One biased qubit and two modes with transverse coupling

With Pauli matrices X, Y, Z and untruncated oscillators a and b, in units of a's quantum,
H = 0.25X + 0.5Z + a†a + 1.5b†b + X(a + a†) + 0.6X(b + b†).
Bound the ground energy E from below, by sums of squares and by constraints on the ground state's moments.

Bounds are rounded outwards (lower ones down, upper ones up). Gaps and percentages come from the printed numbers, unless stated otherwise.

H is real. A Ritz state with up to 12 quanta gives E ≤ −1.5503232, which is S ≈ 0.991 below the uncoupled level at −0.559. Dropping the squares A†A with A = X + a and 1.5A†A with A = 0.4X + b leaves −1.24 + 0.25X + 0.5Z, so E ≥ −1.7991, a gap of 0.25 S.

Any other squares A†A may be dropped too, if what remains acts on the qubit alone. Letting A combine a, a†, b, b† and qubit operators of the same symmetry gives −1.5924, closing 83% of that gap. Further terms in A, the best pair first, with the runners-up in brackets:
Za and Za†: −1.5735, 91% closed (in their place, the pair with Xa would reach about −1.5830 and that with Zb −1.5869).
iYa and iYa†: −1.5568, 97% closed (in their place, the pair with Xa would reach about −1.5629 and that with Xb −1.5690).

Pruned and rounded, such a certificate is H = R + Σ Qᵢⱼvᵢ†vⱼ, with Q positive semidefinite and given by its lower triangle:
v = (X, iY, a, a†, b, b†, iYa, iYa†, Za, Za†),
Q = [0.7; −0.27, 0.611; 0.416, −0.033, 0.448; 0.009, −0.04, −0.008, 0.004; 0.583, −0.05, −0.004, 0.002, 1.495; 0.017, −0.05, −0.002, 0.004, 0, 0.005; 0.071, −0.258, −0.019, 0.019, −0.023, 0.023, 0.122; −0.071, 0.258, 0.019, −0.019, 0.023, −0.023, −0.121, 0.122; −0.08, 0.309, 0.02, −0.02, 0.024, −0.024, −0.125, 0.125, 0.174; −0.073, 0.266, 0.02, −0.02, 0.024, −0.024, −0.125, 0.125, 0.129, 0.13].
Expanding reproduces H's terms with oscillators, for example:
Xa: 0.416 + 0.009 + 0.309 + 0.266 = 1
Xb: 0.583 + 0.017 = 0.6
a†a: 0.448 + 0.004 + 0.122 + 0.122 + 0.174 + 0.13 = 1
b†b: 1.495 + 0.005 = 1.5
a: −0.258 + 0.258 = 0
iYa: 0.08 − 0.073 + 0.033 − 0.04 = 0
Za: −0.071 + 0.071 = 0
iYb: 0.05 − 0.05 = 0
a²: −0.008 − 0.121 + 0.129 = 0
ab: −0.002 + 0.002 = 0
What remains is R = −1.572, so E ≥ −1.572. This short version closes 91% of the first gap.

Allowing every A that is linear in the oscillators is the same as minimizing ⟨H⟩ over moments of degree 2 with all ⟨A†A⟩ ≥ 0, and gives −1.5547. An eigenstate also has ⟨[H, O]⟩ = 0, which that optimum violates. Of the most violated cases, these four gain most, with shares from unrounded bounds:
[H, Za] = −iY − 0.5iYa − Za − 2i(Ya² + Ya†a) − 1.2i(Yab + Yb†a) has the mean 0.081. Imposed alone, it closes 18% of what is left.
[H, Xa] = −1 − Xa + iYa has the mean 0.017. Imposed alone, it closes 5.5% of what is left.
[H, iYa] = −Z + Xa − iYa − 0.5Za − 2(Za² + Za†a) − 1.2(Zab + Zb†a) has the mean 0.083. Imposed alone, it closes 4.4% of what is left.
[H, Zb] = −0.6iY − 0.5iYb − 1.5Zb − 2i(Yab + Ya†b) − 1.2i(Yb² + Yb†b) has the mean 0.035. Imposed alone, it closes 3.8% of what is left.
A ground state has ⟨O†[H, O]⟩ ≥ 0 as well, since O cannot lower its energy. The cases that limit the fourth moments are
O = a²: ⟨2Xa†²a + 2a†²a²⟩ ≤ 0.
O = ab: ⟨0.6Xa†b†a + Xa†b†b + 2.5a†b†ab⟩ ≤ 0.
O = b²: ⟨1.2Xb†²b + 3b†²b²⟩ ≤ 0.

In the table O runs over the products whose commutator fits the degree, and ⟨Oᵢ†[H, Oⱼ]⟩ is a positive matrix.
constraints | moments | lower bound | gap/S | time
degree 2: squares | 32 | −1.5547 | 0.0044 | 8 ms
and [H, O] | 32 | −1.55093 | 6.1e-4 | 10 ms
and O†[H, O] | 32 | −1.55093 | 6.1e-4 | 20 ms
degree 4: squares alone | 145 | −1.5547 | 0.0044 | 40 ms
and O†[H, O] for O = a², ab, b² | 145 | −1.55100 | 6.8e-4 | 40 ms
and [H, O] | 145 | −1.55047 | 1.5e-4 | 50 ms
and O†[H, O] | 145 | −1.5503245* | 1.3e-6 | 0.1 s
*Proved, but the solver was too inaccurate to tell whether these constraints give more.
Squares of degree 4 alone gain nothing, as their quartic terms cannot cancel. The solver's residuals are bounded with the ground state's ‖aᵏψ‖ ≤ 1 and ‖bᵏψ‖ ≤ 0.4ᵏ, which follow from taking those powers for O. Maximizing ⟨H⟩ under the last row's constraints gives E ≤ −1.5503222 with no trial state.

With ⟨H⟩ held below the Ritz bound, the sixth row encloses these moments of the equal mixture of ground states:
moment | first row's optimum (uncertified) | proved
⟨X⟩ | −0.909 | [−0.951, −0.947]
⟨Z⟩ | −0.256 | [−0.242, −0.239]
⟨Xa⟩ | −0.940 | [−0.942, −0.940]
⟨Xb⟩ | −0.380 | [−0.3798, −0.3793]
⟨a²⟩ | 0.940 | [0.940, 0.942]
⟨a†a⟩ | 0.913 | [0.919, 0.924]
⟨b†b⟩ | 0.148 | [0.1484, 0.1489]